Weighted clusters for the spin-1/2 Heisenberg model on the doubled tungsten carbide net, J = (0.2, −1)

Spins 1/2 sit on the infinite doubled tungsten carbide net (two copies, or layers, joined site by site). Its 3D cell has four sites (A1 to A4), and A3(−1,0,0) is A3 shifted by (−1,0,0) cells. Each cell's 14 bonds form two symmetry classes:
class 1, J₁ = 0.2: A1–A3, A1–A3(−1,0,0), A1–A3(0,1,0), A1–A3(0,0,1), A1–A3(−1,0,1), A1–A3(0,1,1), A2–A4, A2–A4(−1,0,0), A2–A4(0,1,0), A2–A4(0,0,1), A2–A4(−1,0,1), A2–A4(0,1,1) (in a layer, making separate nets)
class 2, J₂ = −1: A1–A2, A3–A4 (rungs, making dimers)
H = Σ J Sᵢ·Sⱼ counts each bond once, with ħ = 1. Bound the ground-state energy per site, e.

Bounds are rounded outwards (lower ones down, upper ones up), and a tiny safety margin can shift even round values. Gaps and percentages come from the printed numbers.

Let c₁, c₂ be the means of ⟨S·S⟩ over each class. Then e = 0.6 c₁ − 0.5 c₂. Adding angular momenta shows −c₂ ≥ −1/4 on a bond and 6c₁ ≥ −2 on a six-arm star (A1, A3, A3(−1,0,0), A3(0,1,0), A3(0,0,1), A3(−1,0,1), A3(0,1,1)). Multiplying by 0.5 and 0.1 and summing gives e ≥ −0.3250.

Any state bounds e from above. These repeat a unit along the given cell vectors, perhaps with commuting or disjoint gates on top, so that interval arithmetic can evaluate them on the infinite lattice.
optimized unit | repeated by | e ≤
four unentangled spins | (1,0,0) (0,1,0) (0,0,1) | −0.275 + 10⁻⁶
four spins with 14 commuting gates exp(−iθSᶻSᶻ), one a bond, in local axes | (1,0,0) (0,1,0) (0,0,1) | −0.2896
one 16-site cluster | (2,2,0) (1,0,1) (0,1,1) | −0.2840
one 16-site cluster joined by four 4-site gates | (1,0,1) (1,0,−1) (0,2,0) | −0.2891

For Anderson's cluster bound, spread one cell's total couplings, 2.4 for c₁ and −2 for c₂, over the matching terms in a cluster, to make an operator W. Averaged over its symmetry copies, ⟨W⟩ = 4e in the ground state, so e ≥ λ/4 for its lowest eigenvalue λ. The weights can be tuned, and other terms added with weights that cancel over equivalent places, since neither changes that average. These are six of 42 clusters tried with tuned weights, each the best trade-off of bound and simplicity in its size range, except V, picked as a weaker contrast:
I, a class-1 square with one of its 19 neighbours: A1, A3, A1(1,0,0), A3(0,0,1), A4
II, A1 with its seven neighbours: A1, A2, A3, A3(−1,0,0), A3(0,1,0), A3(0,0,1), A3(−1,0,1), A3(0,1,1)
III, A1 with its seven neighbours and two further sites: A1, A3, A3(−1,0,0), A3(0,1,0), A3(0,0,1), A3(−1,0,1), A3(0,1,1), A2, A1(0,0,−1), A4
IV, a class-2 bond with ten of its twelve neighbours: A1, A2, A3, A4, A3(0,0,1), A4(0,0,1), A3(−1,0,0), A3(0,1,0), A4(−1,0,0), A4(0,1,0), A3(−1,0,1), A3(0,1,1)
V, A1 with six of its seven neighbours and six further sites: A1, A3, A3(−1,0,0), A3(0,1,0), A3(0,0,1), A3(−1,0,1), A3(0,1,1), A4, A4(−1,0,0), A4(0,1,0), A4(0,0,1), A4(−1,0,1), A4(0,1,1)
VI, A1 with its seven neighbours and eight further sites: A1, A2, A3, A3(−1,0,0), A3(0,1,0), A3(0,0,1), A3(−1,0,1), A3(0,1,1), A1(0,0,1), A1(0,0,−1), A4, A4(−1,0,0), A4(0,1,0), A4(0,0,1), A4(−1,0,1), A4(0,1,1)

The table has certified lower bounds on e, with the number of free weights in brackets. The gap is from a row's best bound to the best trial state's energy, relative to that energy's magnitude, 0.2896.
cluster | sites | bonds by class | equal weights | tuned weights | added pair terms | added four-site terms | gap | seconds
I | 5 | 4+1 | −0.3906 | −0.3865 (1) | none free | none free | 33% | <0.1
II | 8 | 6+1 | −0.3251 | none free | none free | none free | 12% | 0.1
III | 10 | 10+2 | −0.3340 | −0.3217 (7) | −0.3179 (21) | −0.3179 (190) | 9.8% | 0.6
IV | 12 | 10+5 | −0.3202 | −0.3119 (9) | −0.3077 (33) | not run | 6.3% | 2
V | 13 | 6+6 | −0.3202 | none free | −0.3202 (3) | −0.3202 (63) | 11% | 2
VI | 16 | 18+7 | −0.3210 | −0.3060 (3) | −0.3059 (10) | not run | 5.6% | 25
On VI, tuned weights close 48% of the gap from −0.3210 and added pair terms 0.32%. The 12 sites of IV beat the 13 of V by 0.0125.

Number the sites of VI from 1 to 16. Each row's terms share its weight evenly.
for | terms | equal weight | mean in a ground state of that W | tuned weight
c₁ | 1–3, 1–4, 1–5, 1–6, 1–7, 1–8 | 0.8 | −0.310 | 1.2
c₁ | 2–11, 2–12, 2–13, 2–14, 2–15, 2–16 | 0.8 | −0.322 | 1.2
c₁ | 3–10, 4–10, 5–10, 6–9, 7–9, 8–9 | 0.8 | −0.387 | 0
c₂ | 1–2 | −2/7 | 0.221 | −2.46
c₂ | 3–11, 4–12, 5–13, 6–14, 7–15, 8–16 | −12/7 | 0.236 | 0.46
Equal weights let c₁ be −0.387 on 3–10 but −0.310 on the equivalent 1–3. Tuning gives these two terms the weights 0 and 0.20, and both means become −0.308 in a mixture of the tuned W's lowest states. For total Sᶻ = 4, 5, 6, 7, 8, W's lowest levels are −1.2237, −1.2237, −1.2237, −0.6000, 0.1000, and no other sector goes below the least of them. With these rounded weights, interval Cholesky factorization proves W ≥ −1.2237, so e ≥ −0.3060.

The best lower bound is the table's entry for VI with added pair terms, whose certificate isn't printed. So −0.3059 ≤ e ≤ −0.2896, which is 0.0146 to 0.0309 below the unentangled state's −0.275. Quantum Monte Carlo on 864 sites at temperature 1/40 gives an uncertified −0.2953 ± 0.0001, 65% of the way from the lower bound to the upper.
uncertified mean | optimum of cluster VI | best trial state | difference × coefficient in e
c₁ | −0.3082 | −0.2858 | 0.0134
c₂ | 0.2419 | 0.2362 | 0.0029
The last column adds up to 0.0163, which is cluster VI's gap.

Retuning cluster IV, without added terms, at other values of J₁ gives these bounds, beside its uncertified means:
J₁ | e ≥ | c₁ | c₂
−0.4 | −0.4251 | 0.25 | 0.25
−0.2 | −0.2751 | 0.25 | 0.25
0 | −0.1251 | −0.03 | 0.25
0.4 | −0.5055 | −0.33 | 0.23
0.6 | −0.7017 | −0.33 | 0.22
1 | −1.0973 | −0.33 | 0.21
Used as a trial state at another J₁, the original ground state has energy e + (3c₁)(J₁ − 0.2), which can't be below that row's bound. Since e ≤ −0.2896, J₁ = 1 gives c₁ ≥ (−1.0973 + 0.2896)/2.4 ≥ −0.337 and J₁ = 0 gives c₁ ≤ (−0.1251 + 0.2896)/(−0.6) ≤ −0.274.